Three lower bounds compared for a sum of exponentials

(a) A particle in three dimensions has H = −∇² + V with V = −4e^(−r) − 6e^(−2r) (ħ²/2m = 1). E₀ is its lowest energy. Bound E₀ by a solvable potential, by a factorization and by Temple's inequality.
(b) As in (a), with V = −36e^(−r) − 6e^(−2r).

Bounds are rounded outwards (lower ones down, upper ones up), and energy variances are rounded up. Gaps, percentages and ratios of misses come from the rounded numbers as printed.

(a) The ground state has no node, so work among s states. On u = rψ, with u(0) = 0, H acts as −u″ + Vu. Put z = 1 − e^(−r) ∈ (0, 1), so that z′ = 1 − z and V = −10 + 16z − 6z².

The Hulthén potential V₀ = −11/(4z) has levels eₙ = −(11/4 + (n + 1)²)²/(2n + 2)² while (n + 1)² < 11/4, and a continuum from −11/4. Since
  z(V − V₀ − 59/30) = 11/4 − 359z/30 + 16z² − 6z³ = (z − 1/2)²(101/15 − 6z) + (49/15)(z − 4/7)² ≥ 0
min–max gives E₀ ≥ −225/64 + 59/30 = −1487/960.

For real W(r), integrating ‖u′ + Wu‖² by parts gives H = A†A + U, with A = d/dr + W and U = V + W′ − W² (it is enough to treat u that vanish near r = 0). As A†A ≥ 0, E₀ ≥ inf U, and a number lies under U if the difference can be written with no negative term. With W = a/z + bz + kz², U = −(a² + a)/z² + a/z − 2ab + b − 10 + (−2ak − b + 2k + 16)z − (b² + 2k + 6)z² − 2bkz³ − k²z⁴, and inf U is largest near a = −0.869, b = 3.67 and k = −1.87. For W = −7/(8z) + 15z/4 − 2z²,
  W′ = 7/(8z²) − 7/(8z) + 15/4 − 31z/4 + 4z² and W² = 49/(64z²) − 105/16 + 7z/2 + 225z²/16 − 15z³ + 4z⁴
  U = 7/(64z²) − 7/(8z) + 5/16 + 19z/4 − 257z²/16 + 15z³ − 4z⁴
  z²(U + 13/12) = 7/64 − 7z/8 + 67z²/48 + 19z³/4 − 257z⁴/16 + 15z⁵ − 4z⁶ = (z − 1/4)²[z(z − 3/4)²(7 − 4z) + (55/16)(z − 149/220)² + 1479/260480] + (4/111)(z − 69/128)² ≥ 0
so E₀ ≥ −13/12 > −1.08334.

Let E₁ be the bottom of the rest of the spectrum in this sector. The Hulthén potential V₀ = −25/(6z) has levels eₙ = −(25/6 + (n + 1)²)²/(2n + 2)² while (n + 1)² < 25/6, and a continuum from −25/6. Since
  z(V − V₀ − 25/6) = 25/6 − 85z/6 + 16z² − 6z³ = 6(1 − z)(z − 5/6)² ≥ 0
min–max gives E₁ ≥ −2401/576 + 25/6 = −1/576 > −1/16. If E₁ ≥ ρ, then (H − E₀)(H − ρ) ≥ 0, so a state of mean energy η < ρ and variance σ² gives Temple's bounds η − σ²/(ρ − η) ≤ E₀ ≤ η.

For u = (1 + 8z/5)φ with φ = z e^(−r), (H + 1)u = (−1/(5z) + 3 − 64z/5 + 98z²/5 − 48z³/5)φ. Averaging over the normalized φ², ⟨zⁿ⁺¹⟩/⟨zⁿ⟩ = (n + 3)/(n + 5), so ⟨1/z²⟩ = 6, ⟨1/z⟩ = 2, ⟨z⟩ = 3/5, ⟨z²⟩ = 2/5, ⟨z³⟩ = 2/7, ⟨z⁴⟩ = 3/14, ⟨z⁵⟩ = 1/6 and ⟨z⁶⟩ = 2/15. Then
  ‖u‖² = ⟨1 + 16z/5 + 64z²/25⟩ = 1 + 48/25 + 128/125 = 493/125
  (u, (H + 1)u) = ⟨−1/(5z) + 67/25 − 8z − 22z²/25 + 544z³/25 − 384z⁴/25⟩ = −2/5 + 67/25 − 24/5 − 44/125 + 1088/175 − 576/175 = 47/875
  ‖(H + 1)u‖² = ⟨1/(25z²) − 6/(5z) + 353/25 − 2116z/25 + 7132z²/25 − 13984z³/25 + 15748z⁴/25 − 9408z⁵/25 + 2304z⁶/25⟩ = 6/25 − 12/5 + 353/25 − 6348/125 + 14264/125 − 27968/175 + 23622/175 − 1568/25 + 1536/125 = 19/875
so η = −1 + (47/875)/(493/125) = −3404/3451 and σ² = (19/875)/(493/125) − (47/3451)² < 0.00533. Thus E₀ ≥ −3404/3451 − 0.00533/(−1/16 + 3404/3451) > −0.99215.

So −0.99215 ≤ E₀ ≤ −0.98638, a gap of 0.58% of the binding energy. Numerically (uncertified) E₀ ≈ −0.986888. On the same scale the lower bounds −1.54896, −1.08334 and −0.99215 miss it by 57%, 9.8% and 0.53%, and the upper by 0.051%. Here Temple's inequality comes 0.096452/0.005262 ≈ 18 times closer than the factorization.

(b) Put z = 1 − e^(−r) ∈ (0, 1), so that z′ = 1 − z and V = −42 + 48z − 6z².

The Hulthén potential V₀ = −5/z has levels eₙ = −(5 + (n + 1)²)²/(2n + 2)² while (n + 1)² < 5, and a continuum from −5. Since
  z(V − V₀ + 12) = 5 − 30z + 48z² − 6z³ = (z − 1/3)²(44 − 6z) + 1/9 ≥ 0
min–max gives E₀ ≥ −9 − 12 = −21.

With W = a/z + bz + kz², U = −(a² + a)/z² + a/z − 2ab + b − 42 + (−2ak − b + 2k + 48)z − (b² + 2k + 6)z² − 2bkz³ − k²z⁴, and inf U is largest near a = −0.909, b = 8.88 and k = −4.76. For W = −9/(10z) + 44z/5 − 93z²/20,
  W′ = 9/(10z²) − 9/(10z) + 44/5 − 181z/10 + 93z²/10 and W² = 81/(100z²) − 396/25 + 837z/100 + 1936z²/25 − 2046z³/25 + 8649z⁴/400
  U = 9/(100z²) − 9/(10z) − 434/25 + 2153z/100 − 3707z²/50 + 2046z³/25 − 8649z⁴/400
  z²(U + 22683/1280) = 9/100 − 9z/10 + 2311z²/6400 + 2153z³/100 − 3707z⁴/50 + 2046z⁵/25 − 8649z⁶/400 = (z − 1/2)²[(z − 1/6)²[z(5301/100 − 8649z/400) + 6921/800] + (441/400)(z − 2/7)²] + (19/160)(z − 1/4)² ≥ 0
so E₀ ≥ −22683/1280 > −17.73.

The Hulthén potential V₀ = −11/z has levels eₙ = −(11 + (n + 1)²)²/(2n + 2)² while (n + 1)² < 11, and a continuum from −11. Since
  z(V − V₀ − 19/8) = 11 − 355z/8 + 48z² − 6z³ = (z − 1/2)²(623/16 − 6z) + (49/16)(z − 9/14)² ≥ 0
min–max gives E₁ ≥ −225/16 + 19/8 = −187/16 > −12.

For u = (1 + 4z)φ with φ = z e^(−3r), (H + 17)u = (−1/z + 31 − 152z + 186z² − 24z³)φ. Averaging over the normalized φ², ⟨zⁿ⁺¹⟩/⟨zⁿ⟩ = (n + 3)/(n + 9), so ⟨1/z²⟩ = 28, ⟨1/z⟩ = 4, ⟨z⟩ = 1/3, ⟨z²⟩ = 2/15, ⟨z³⟩ = 2/33, ⟨z⁴⟩ = 1/33, ⟨z⁵⟩ = 7/429 and ⟨z⁶⟩ = 4/429. Then
  ‖u‖² = ⟨1 + 8z + 16z²⟩ = 1 + 8/3 + 32/15 = 29/5
  (u, (H + 17)u) = ⟨−1/z + 27 − 28z − 422z² + 720z³ − 96z⁴⟩ = −4 + 27 − 28/3 − 844/15 + 480/11 − 32/11 = −103/55
  ‖(H + 17)u‖² = ⟨1/z² − 62/z + 1265 − 9796z + 34684z² − 58032z³ + 41892z⁴ − 8928z⁵ + 576z⁶⟩ = 28 − 248 + 1265 − 9796/3 + 69368/15 − 38688/11 + 13964/11 − 20832/143 + 768/143 = 11623/715
so η = −17 + (−103/55)/(29/5) = −5526/319 and σ² = (11623/715)/(29/5) − (103/319)² < 2.7. Thus E₀ ≥ −5526/319 − 2.7/(−12 + 5526/319) > −17.84.

So −17.73 ≤ E₀ ≤ −17.32, a gap of 2.4% of the binding energy. Numerically (uncertified) E₀ ≈ −17.386. On the same scale the lower bounds −21.00, −17.73 and −17.84 miss it by 21%, 2.0% and 2.6%, and the upper by 0.38%. Here the factorization comes 0.454/0.344 ≈ 1.3 times closer than Temple's inequality.